Li₃He¹⁰⁺ as a triangle with a tail: a lower bound from the local energy of a combination of Slater functions

An electron moves around these fixed nuclei, with positions (x, y, z) in bohr:
  1: charge 2 at (0.129, 0, 0)
  2: charge 3 at (−0.39, 0.3, 0)
  3: charge 3 at (−0.39, −0.3, 0)
  4: charge 3 at (0.743, 0, 0)
E is the ground-state energy. In atomic units, without the constant repulsion between the nuclei, H = −∇²/2 + V, where V is the sum over the nuclei of −(charge)/(distance from the nucleus). Write Δ for ∇².
A variational calculation with many Gaussians gives E ≈ −17.27 (computed). The task is to prove a lower bound without a basis set.

Terms that are alike share a coefficient, and are written as sums:
  Σ is over all the nuclei
  Σ_A is over nucleus 1
  Σ_B is over nuclei 2 and 3
  Σ_C is over nucleus 4
  Σ_K is over the pairs (1, 2) and (1, 3), 0.60 apart
  Σ_L is over the pair (1, 4), 0.61 apart
  Σ_M is over the pair (2, 3), 0.60 apart
  Σ_T is over the triple (1, 2, 3)
Inside a sum, a, b and d are the electron's distances from the first, second and third nucleus. So |∇a| = 1 and Δa = 2/a, and c = ∇a·∇b is the cosine of the angle between the directions to the two nuclei. Also r² = x² + y² + z².

For a positive function P, which may have cusps but no kink across a surface, the local energy of φ = P is
  W = Hφ/φ = V − ΔP/(2P).
For any state ψ, integration by parts gives ⟨ψ|H − W|ψ⟩ = ∫|∇ψ − ψ∇φ/φ|²/2 ≥ 0, so E ≥ inf W (Barta's inequality). If P is a linear combination of fixed functions, W ≥ a given bound is one linear constraint on the coefficients for each point, so the best bound comes from linear programs, and needs no integrals. Only a few constraints are active. Adding a multiple of f to P changes W at the rate ((V − W)f − Δf/2)/P. The sum of these rates, weighted by the active constraints' Lagrange multipliers, is the rate at which the best bound starts to change, so it gives the coefficient's sign. The exception is an f that outgrows P far away, as a negative coefficient would then make P negative. Limits are for ε → 0⁺. Where W diverges, the constraint is that its leading coefficient is not negative, and the rates are those of that coefficient. The rates use the printed coefficients. Multipliers and optimized values are only computed. The multipliers add up to 1, apart from those where W diverges, and negligible ones are left out. “Proved” means that P > 0 and W ≥ the bound were verified for all configurations by interval arithmetic on boxes, with 1/r as a coordinate far away, and with each pole bounded through its coefficient. Proved bounds are rounded down, and the gaps and their percentages come from the bounds and E as printed.

Far away, W tends to −k²/2 if P falls off as exp(−kr), so the bound can only approach E if k ≤ √(−2E) ≈ 5.88. Start with equal orbitals on all the nuclei, P = Σ(exp(−5.6a)). At a nucleus, W has a pole with coefficient 5.6/P minus the charge. For one nucleus of each kind:
  nucleus 1: P ≈ 1.102, coefficient 3.082
  nucleus 2: P ≈ 1.071, coefficient 2.229
  nucleus 4: P ≈ 1.035, coefficient 2.411
No pole is negative, and E ≥ −25.9 is proved, which leaves a gap of 8.6 to the computed E. W is lowest at (−0.24, 0, 0), 0.34 from nuclei 2 and 3, which is constraint (1).

Each new term comes from a scan of simple ones, with exponents and constants sized from the variational calculation. Every candidate in turn is added, with all the coefficients roughly optimized, and is set aside if that fails or makes them very large. One of the rest is picked by how close its bound comes to the computed E, with a penalty for a long formula. The other candidates shown are sampled afterwards, favouring those that gain, but leaving out any that beat it or nearly tie. Pairs of the candidates shown are tried too, though some may be skipped. A pair is kept only if it looks clearly better than those tried that include the term picked and have no tiny coefficient. The search also tries dropping a term that it added earlier. These tries are reported only when they are adopted.

Round 1. About 100 candidates are tried for a term βf, including these:
  f = Σ_T(exp(−1.9a − 1.9b − 1.9d)).
  f = Σ_K(exp(−2.8a − 2.8b)/(a + b)), Δf = Σ_K((−5.6/(a(a + b)) − 5.6/(b(a + b)) + 15.68(1 + c)/(a + b) − 2/(a(a + b)²) − 2/(b(a + b)²) + 11.2(1 + c)/(a + b)² + 4(1 + c)/(a + b)³) exp(−2.8a − 2.8b)).
  f = Σ_M((a − b) exp(−5.6a) + (b − a) exp(−5.6b)), Δf = Σ_M((2/a − 11.2(a − b)/a − 2/b + 11.2(c − 1) + 31.36(a − b)) exp(−5.6a) + (−2/a + 2/b − 11.2(b − a)/b + 11.2(c − 1) + 31.36(b − a)) exp(−5.6b)).
  f = Σ_M(exp(−5.6b)/(0.3 + a) + exp(−5.6a)/(0.3 + b)), Δf = Σ_M((−11.2/(a(0.3 + b)) + 31.36/(0.3 + b) − 2/(b(0.3 + b)²) + 11.2c/(0.3 + b)² + 2/(0.3 + b)³) exp(−5.6a) + (−11.2/(b(0.3 + a)) + 31.36/(0.3 + a) − 2/(a(0.3 + a)²) + 11.2c/(0.3 + a)² + 2/(0.3 + a)³) exp(−5.6b)).
With all the coefficients optimized again:
  f | rate at (1) | best β | bound
  Σ_T(exp(−1.9a − 1.9b − 1.9d)) | 5.1 | 1.2 | −21.6
  Σ_K(exp(−2.8a − 2.8b)/(a + b)) | 11 | 0.50 | −24.3
  Σ_M((a − b) exp(−5.6a) + (b − a) exp(−5.6b)) | 6.3 | 0.89 | −22.2
  Σ_M(exp(−5.6b)/(0.3 + a) + exp(−5.6a)/(0.3 + b)) | 8.9 | 0.65 | −24.5
Keep Σ_T(exp(−1.9a − 1.9b − 1.9d)), so that P = Σ(exp(−5.6a)) + β Σ_T(exp(−1.9a − 1.9b − 1.9d)).
With β = 1.2, E ≥ −21.6 is proved, which leaves a gap of 4.3.
At the optimum, the active constraints are:
  (1) (0.38, 0.37, 0), 0.45 from nucleus 1: multiplier 0.95
  (2) (−0.26, 0, 0.2), 0.38 from nuclei 2 and 3: multiplier 0.05

Round 2. About 100 candidates are tried for a term γf, including these:
  f = Σ_K(exp(−5.6a − 2.8b)), Δf = Σ_K((−11.2/a − 5.6/b + 7.84(5 + 4c)) exp(−5.6a − 2.8b)).
  f = Σ_K(a² exp(−5.6b)), Δf = Σ_K((6 − 11.2a²/b + 31.36a² − 22.4ac) exp(−5.6b)). It outgrows P far away, so γ ≥ 0.
  f = Σ_L(exp(−5.6b)/(0.3 + a)), Δf = Σ_L((−11.2/(b(0.3 + a)) + 31.36/(0.3 + a) − 2/(a(0.3 + a)²) + 11.2c/(0.3 + a)² + 2/(0.3 + a)³) exp(−5.6b)).
  f = r² exp(−5.6√(0.2 + r²)), Δf = (6 + 31.36r⁴/(0.2 + r²) + 5.6r⁴/((0.2 + r²)√(0.2 + r²)) − 39.2r²/√(0.2 + r²)) exp(−5.6√(0.2 + r²)). It outgrows P far away, so γ ≥ 0.
  f = Σ_L((a + b) exp(−2.8a − 2.8b)), Δf = Σ_L((2/a − 5.6(a + b)/a + 2/b − 5.6(a + b)/b − 11.2(1 + c) + 15.68(1 + c)(a + b)) exp(−2.8a − 2.8b)). It outgrows P far away, so γ ≥ 0.
  f = Σ_K((a + b) exp(−2.8a − 2.8b)), Δf = Σ_K((2/a − 5.6(a + b)/a + 2/b − 5.6(a + b)/b − 11.2(1 + c) + 15.68(1 + c)(a + b)) exp(−2.8a − 2.8b)). It outgrows P far away, so γ ≥ 0.
  f = Σ_B(a exp(−10a)), Δf = Σ_B((2/a − 40 + 100a) exp(−10a)).
With all the coefficients optimized again:
  f | rates at (1), (2) | weighted sum | best γ | bound
  Σ_K(exp(−5.6a − 2.8b)) | −0.90, −0.010 | −0.86 | −1.4 | −20.8
  Σ_K(a² exp(−5.6b)) | −0.034, −2.0 | −0.13 | no gain (meaning under about 1% of what is left to gain)
  Σ_L(exp(−5.6b)/(0.3 + a)) | −0.29, −0.18 | −0.28 | no gain
  r² exp(−5.6√(0.2 + r²)) | 0.36, −0.015 | 0.34 | 23 | −21.1
  Σ_L((a + b) exp(−2.8a − 2.8b)) | 3.6, −0.14 | 3.4 | 3.8 | −19.8
  Σ_K((a + b) exp(−2.8a − 2.8b)) | 1.9, 1.9 | 1.9 | 2.1 | −21.2
  Σ_B(a exp(−10a)) | −0.048, −0.23 | −0.057 | −2.8 | −21.5
Keep Σ_L((a + b) exp(−2.8a − 2.8b)), so that P = Σ(exp(−5.6a)) + β Σ_T(exp(−1.9a − 1.9b − 1.9d)) + γ Σ_L((a + b) exp(−2.8a − 2.8b)).
With γ = 4 and β = 9, E ≥ −19.9 is proved, which leaves a gap of 2.6.
At the optimum, the active constraints are:
  (1) (−0.12, 0.56, 0.01), 0.37 from nucleus 2: multiplier 0.991
  (2) (0.43, 0, 0), 0.30 from nucleus 1: multiplier 0.009

Round 3. About 100 candidates are tried for a term δf, including these:
  f = Σ_M(b² exp(−5.6a) + a² exp(−5.6b)), Δf = Σ_M((6 − 11.2b²/a + 31.36b² − 22.4bc) exp(−5.6a) + (6 − 11.2a²/b + 31.36a² − 22.4ac) exp(−5.6b)). It outgrows P far away, so δ ≥ 0.
  f = Σ_K(a exp(−5.6b)), Δf = Σ_K((2/a − 11.2a/b + 31.36a − 11.2c) exp(−5.6b)).
  f = Σ_A(a exp(−5.6a)), Δf = Σ_A((2/a − 22.4 + 31.36a) exp(−5.6a)).
  f = Σ_T((a + b + d) exp(−1.9a − 1.9b − 1.9d)).
With all the coefficients optimized again:
  f | rates at (1), (2) | weighted sum | best δ | bound
  Σ_M(b² exp(−5.6a) + a² exp(−5.6b)) | 1.8, −0.078 | 1.8 | 0.23 | −19.53
  Σ_K(a exp(−5.6b)) | 0.30, −0.028 | 0.30 | 1.2 | −19.72
  Σ_A(a exp(−5.6a)) | 0.093, 0.40 | 0.096 | 3.1 | −19.62
  Σ_T((a + b + d) exp(−1.9a − 1.9b − 1.9d)) | 0.46, −0.11 | 0.45 | 3.1 | −19.03
Keep Σ_T((a + b + d) exp(−1.9a − 1.9b − 1.9d)), so that P = Σ(exp(−5.6a)) + β Σ_T(exp(−1.9a − 1.9b − 1.9d)) + γ Σ_L((a + b) exp(−2.8a − 2.8b)) + δ Σ_T((a + b + d) exp(−1.9a − 1.9b − 1.9d)).
With δ = 3, γ = 5 and β = 4.4, E ≥ −19.04 is proved, which leaves a gap of 1.8.
At the optimum, the active constraints are:
  (1) (−0.2, 0.36, 0), 0.20 from nucleus 2: multiplier 0.66
  (2) (0.47, 0, 0), 0.27 from nucleus 4: multiplier 0.34

Round 4. So far k = 5.6. Try other values in P = Σ(exp(−ka)) + β Σ_T(exp(−ka/3 − kb/3 − kd/3)) + γ Σ_L((a + b) exp(−0.5ka − 0.5kb)) + δ Σ_T((a + b + d) exp(−ka/3 − kb/3 − kd/3)), with k/3 rounded up to two digits, optimizing the coefficients for each:
  k = 4.2: −19.98
  k = 4.7: −19.51
  k = 5.1: −19.28
  k = 5.5: −19.07
  k = 5.6: −19.03
  k = 5.8: −18.90
Keep k = 5.8, so that P = Σ(exp(−5.8a)) + β Σ_T(exp(−2a − 2b − 2d)) + γ Σ_L((a + b) exp(−2.9a − 2.9b)) + δ Σ_T((a + b + d) exp(−2a − 2b − 2d)).
With δ = 5, γ = 5.4 and β = 4, E ≥ −18.92 is proved, which leaves a gap of 1.7.
At the optimum, the active constraints are:
  (1) (−0.2, 0.35, 0), 0.20 from nucleus 2: multiplier 0.7
  (2) (0.47, 0, 0), 0.27 from nucleus 4: multiplier 0.3

Round 5. About 100 candidates are tried for a term ηf, including these:
  f = x exp(−10√(0.2 + r²)), Δf = (100r²x/(0.2 + r²) + 10r²x/((0.2 + r²)√(0.2 + r²)) − 50x/√(0.2 + r²)) exp(−10√(0.2 + r²)).
  f = y² exp(−5.8√(0.2 + r²))/(0.2 + r²), Δf = (2/(0.2 + r²) − 40.6y²/((0.2 + r²)√(0.2 + r²)) − 14y²/(0.2 + r²)² + 33.64r²y²/(0.2 + r²)² + 29r²y²/((0.2 + r²)²√(0.2 + r²)) + 8r²y²/(0.2 + r²)³) exp(−5.8√(0.2 + r²)).
  f = Σ_C(exp(−5.8a)), Δf = Σ_C((33.64 − 11.6/a) exp(−5.8a)).
  f = Σ_K(exp(−2.9a − 2.9b)/(a + b)), Δf = Σ_K((−5.8/(a(a + b)) − 5.8/(b(a + b)) + 16.82(1 + c)/(a + b) − 2/(a(a + b)²) − 2/(b(a + b)²) + 11.6(1 + c)/(a + b)² + 4(1 + c)/(a + b)³) exp(−2.9a − 2.9b)).
  f = Σ_L((a − b)² exp(−2.9a − 2.9b)), Δf = Σ_L((4(a − b)/a − 5.8(a − b)²/a − 4(a − b)/b − 5.8(a − b)²/b + 4(1 − c) + 16.82(1 + c)(a − b)²) exp(−2.9a − 2.9b)).
  f = Σ_B(a² exp(−5.8a)), Δf = Σ_B((6 − 34.8a + 33.64a²) exp(−5.8a)). It outgrows P far away, so η ≥ 0.
  f = Σ_A(a exp(−5.8a)), Δf = Σ_A((2/a − 23.2 + 33.64a) exp(−5.8a)).
With all the coefficients optimized again:
  f | rates at (1), (2) | weighted sum | best η | bound
  x exp(−10√(0.2 + r²)) | −0.0029, 0.0024 | −0.0013 | −32 | −18.88
  y² exp(−5.8√(0.2 + r²))/(0.2 + r²) | 0.11, −0.050 | 0.062 | 5.2 | −18.66
  Σ_C(exp(−5.8a)) | −0.045, −0.019 | −0.037 | no gain
  Σ_K(exp(−2.9a − 2.9b)/(a + b)) | 1.7, −0.67 | 0.99 | 0.13 | −18.83
  Σ_L((a − b)² exp(−2.9a − 2.9b)) | −0.035, −0.58 | −0.20 | −7.0 | −18.11
  Σ_B(a² exp(−5.8a)) | −0.18, −0.045 | −0.14 | no gain
  Σ_A(a exp(−5.8a)) | −0.12, 0.17 | −0.033 | no gain
Keep Σ_L((a − b)² exp(−2.9a − 2.9b)), so that P = Σ(exp(−5.8a)) + β Σ_T(exp(−2a − 2b − 2d)) + γ Σ_L((a + b) exp(−2.9a − 2.9b)) + δ Σ_T((a + b + d) exp(−2a − 2b − 2d)) + η Σ_L((a − b)² exp(−2.9a − 2.9b)).
With η = −7, δ = 6.6, γ = 1.5 and β = 3.7, E ≥ −18.14 is proved, which leaves a gap of 0.87.
At the optimum, the active constraints are:
  (1) (0.16, 0.61, 0), 0.61 from nucleus 1: multiplier 0.43
  (2) (−0.35, 0.16, 0), 0.15 from nucleus 2: multiplier 0.28
  (3) (−0.23, 0.62, 0), 0.36 from nucleus 2: multiplier 0.26
  (4) (0.63, 0, 0), 0.11 from nucleus 4: multiplier 0.03

Round 6. About 100 candidates are tried for a term ζf, including these:
  f = y² exp(−5.8√(0.5 + r²))/(0.5 + r²), Δf = (2/(0.5 + r²) − 40.6y²/((0.5 + r²)√(0.5 + r²)) − 14y²/(0.5 + r²)² + 33.64r²y²/(0.5 + r²)² + 29r²y²/((0.5 + r²)²√(0.5 + r²)) + 8r²y²/(0.5 + r²)³) exp(−5.8√(0.5 + r²)).
  f = Σ_M(exp(−2.9a − 2.9b)/(a + b)), Δf = Σ_M((−5.8/(a(a + b)) − 5.8/(b(a + b)) + 16.82(1 + c)/(a + b) − 2/(a(a + b)²) − 2/(b(a + b)²) + 11.6(1 + c)/(a + b)² + 4(1 + c)/(a + b)³) exp(−2.9a − 2.9b)).
  f = Σ_M((a + b) exp(−2.9a − 2.9b)), Δf = Σ_M((2/a − 5.8(a + b)/a + 2/b − 5.8(a + b)/b − 11.6(1 + c) + 16.82(1 + c)(a + b)) exp(−2.9a − 2.9b)).
  f = Σ_K(ab exp(−2.9a − 2.9b)), Δf = Σ_K((2a/b + 2b/a − 5.8a(2 + c) − 5.8b(2 + c) + 2c + 16.82ab(1 + c)) exp(−2.9a − 2.9b)). It outgrows P far away, so ζ ≥ 0.
  f = Σ_K(exp(−5.8a)/(0.3 + b)), Δf = Σ_K((−11.6/(a(0.3 + b)) + 33.64/(0.3 + b) − 2/(b(0.3 + b)²) + 11.6c/(0.3 + b)² + 2/(0.3 + b)³) exp(−5.8a)).
  f = Σ_A(a² exp(−5.8a)), Δf = Σ_A((6 − 34.8a + 33.64a²) exp(−5.8a)). It outgrows P far away, so ζ ≥ 0.
With all the coefficients optimized again:
  f | rates at (1), (2), (3), (4) | weighted sum | best ζ | bound
  y² exp(−5.8√(0.5 + r²))/(0.5 + r²) | 0.086, −0.0060, 0.033, −0.0069 | 0.044 | 9.6 | −17.99
  Σ_M(exp(−2.9a − 2.9b)/(a + b)) | −0.17, 3.9, −0.49, −0.049 | 0.89 | 0.12 | −18.07
  Σ_M((a + b) exp(−2.9a − 2.9b)) | 0.0089, −0.25, 0.11, −0.16 | −0.042 | no gain
  Σ_K(ab exp(−2.9a − 2.9b)) | 0.38, −0.24, 0.20, −0.27 | 0.14 | 0.47 | −18.07
  Σ_K(exp(−5.8a)/(0.3 + b)) | −1.3, −1.1, −0.85, −3.3 | −1.2 | −0.21 | −18.02
  Σ_A(a² exp(−5.8a)) | 0.28, −0.076, 0.048, −0.25 | 0.10 | 0.35 | −18.08
Keep y² exp(−5.8√(0.5 + r²))/(0.5 + r²), so that P = Σ(exp(−5.8a)) + β Σ_T(exp(−2a − 2b − 2d)) + γ Σ_L((a + b) exp(−2.9a − 2.9b)) + δ Σ_T((a + b + d) exp(−2a − 2b − 2d)) + η Σ_L((a − b)² exp(−2.9a − 2.9b)) + ζy² exp(−5.8√(0.5 + r²))/(0.5 + r²).
With ζ = 9, η = −7, δ = 5.7, γ = 1.7 and β = 3.8, E ≥ −18.01 is proved, which leaves a gap of 0.74.
At the optimum, the active constraints are:
  (1) (−0.44, 0.67, 0), 0.37 from nucleus 2: multiplier 0.432
  (2) (−0.43, 0.13, 0), 0.17 from nucleus 2: multiplier 0.37
  (3) (0.19, 0, 0.24), 0.25 from nucleus 1: multiplier 0.19
  (4) (0.63, 0, 0), 0.11 from nucleus 4: multiplier 0.008

Round 7. About 100 candidates are tried for a term κf, including these:
  f = Σ_L(b exp(−5.8a)), Δf = Σ_L((2/b − 11.6b/a + 33.64b − 11.6c) exp(−5.8a)).
  f = Σ_M((a − b)² exp(−2.9a − 2.9b)), Δf = Σ_M((4(a − b)/a − 5.8(a − b)²/a − 4(a − b)/b − 5.8(a − b)²/b + 4(1 − c) + 16.82(1 + c)(a − b)²) exp(−2.9a − 2.9b)).
  f = Σ_M((a² − b²) exp(−15a) + (b² − a²) exp(−15b)), Δf = Σ_M((−90a + 30b²/a + 225a² − 225b² + 60bc) exp(−15a) + (30a²/b − 90b − 225a² + 60ac + 225b²) exp(−15b)).
  f = Σ_L(ab exp(−2.9a − 2.9b)), Δf = Σ_L((2a/b + 2b/a − 5.8a(2 + c) − 5.8b(2 + c) + 2c + 16.82ab(1 + c)) exp(−2.9a − 2.9b)). It outgrows P far away, so κ ≥ 0.
With all the coefficients optimized again:
  f | rates at (1), (2), (3), (4) | weighted sum | best κ | bound
  Σ_L(b exp(−5.8a)) | −0.11, −0.42, 0.29, −1.4 | −0.16 | −0.74 | −17.92
  Σ_M((a − b)² exp(−2.9a − 2.9b)) | 0.041, −0.17, −0.016, −0.00099 | −0.048 | −0.44 | −17.98
  Σ_M((a² − b²) exp(−15a) + (b² − a²) exp(−15b)) | 0.43, 1.2, 0.00054, 0.0000018 | 0.63 | 0.23 | −17.88
  Σ_L(ab exp(−2.9a − 2.9b)) | −0.0032, −0.033, 0.032, −0.73 | −0.013 | no gain
Keep Σ_M((a² − b²) exp(−15a) + (b² − a²) exp(−15b)), so that P = Σ(exp(−5.8a)) + β Σ_T(exp(−2a − 2b − 2d)) + γ Σ_L((a + b) exp(−2.9a − 2.9b)) + δ Σ_T((a + b + d) exp(−2a − 2b − 2d)) + η Σ_L((a − b)² exp(−2.9a − 2.9b)) + ζy² exp(−5.8√(0.5 + r²))/(0.5 + r²) + κ Σ_M((a² − b²) exp(−15a) + (b² − a²) exp(−15b)).
With κ = 0.23, ζ = 10, η = −6, δ = 6, γ = 2 and β = 3.8, E ≥ −17.91 is proved, which leaves a gap of 0.64.

So far, P = Σ(exp(−5.8a)) + 3.8 Σ_T(exp(−2a − 2b − 2d)) + 2 Σ_L((a + b) exp(−2.9a − 2.9b)) + 6 Σ_T((a + b + d) exp(−2a − 2b − 2d)) − 6 Σ_L((a − b)² exp(−2.9a − 2.9b)) + 10y² exp(−5.8√(0.5 + r²))/(0.5 + r²) + 0.23 Σ_M((a² − b²) exp(−15a) + (b² − a²) exp(−15b))
gives E ≥ −17.91. The gap is 3.7% of the binding energy, −E.

The search went further. Those steps are left out, as each gained little or was not proved, but they did lead to a better bound. The best one proved is E ≥ −17.83, which leaves a gap of 0.56, and comes from
  P = Σ(exp(−5.8a)) + 3.7 Σ_T(exp(−2a − 2b − 2d)) + 1.5 Σ_L((a + b) exp(−2.9a − 2.9b)) + 6.5 Σ_T((a + b + d) exp(−2a − 2b − 2d)) − 4.5 Σ_L((a − b)² exp(−2.9a − 2.9b)) + 10y² exp(−5.8√(0.5 + r²))/(0.5 + r²) + 0.22 Σ_M((a² − b²) exp(−15a) + (b² − a²) exp(−15b)) + 0.5 Σ_L((a − b) exp(−5.8a)).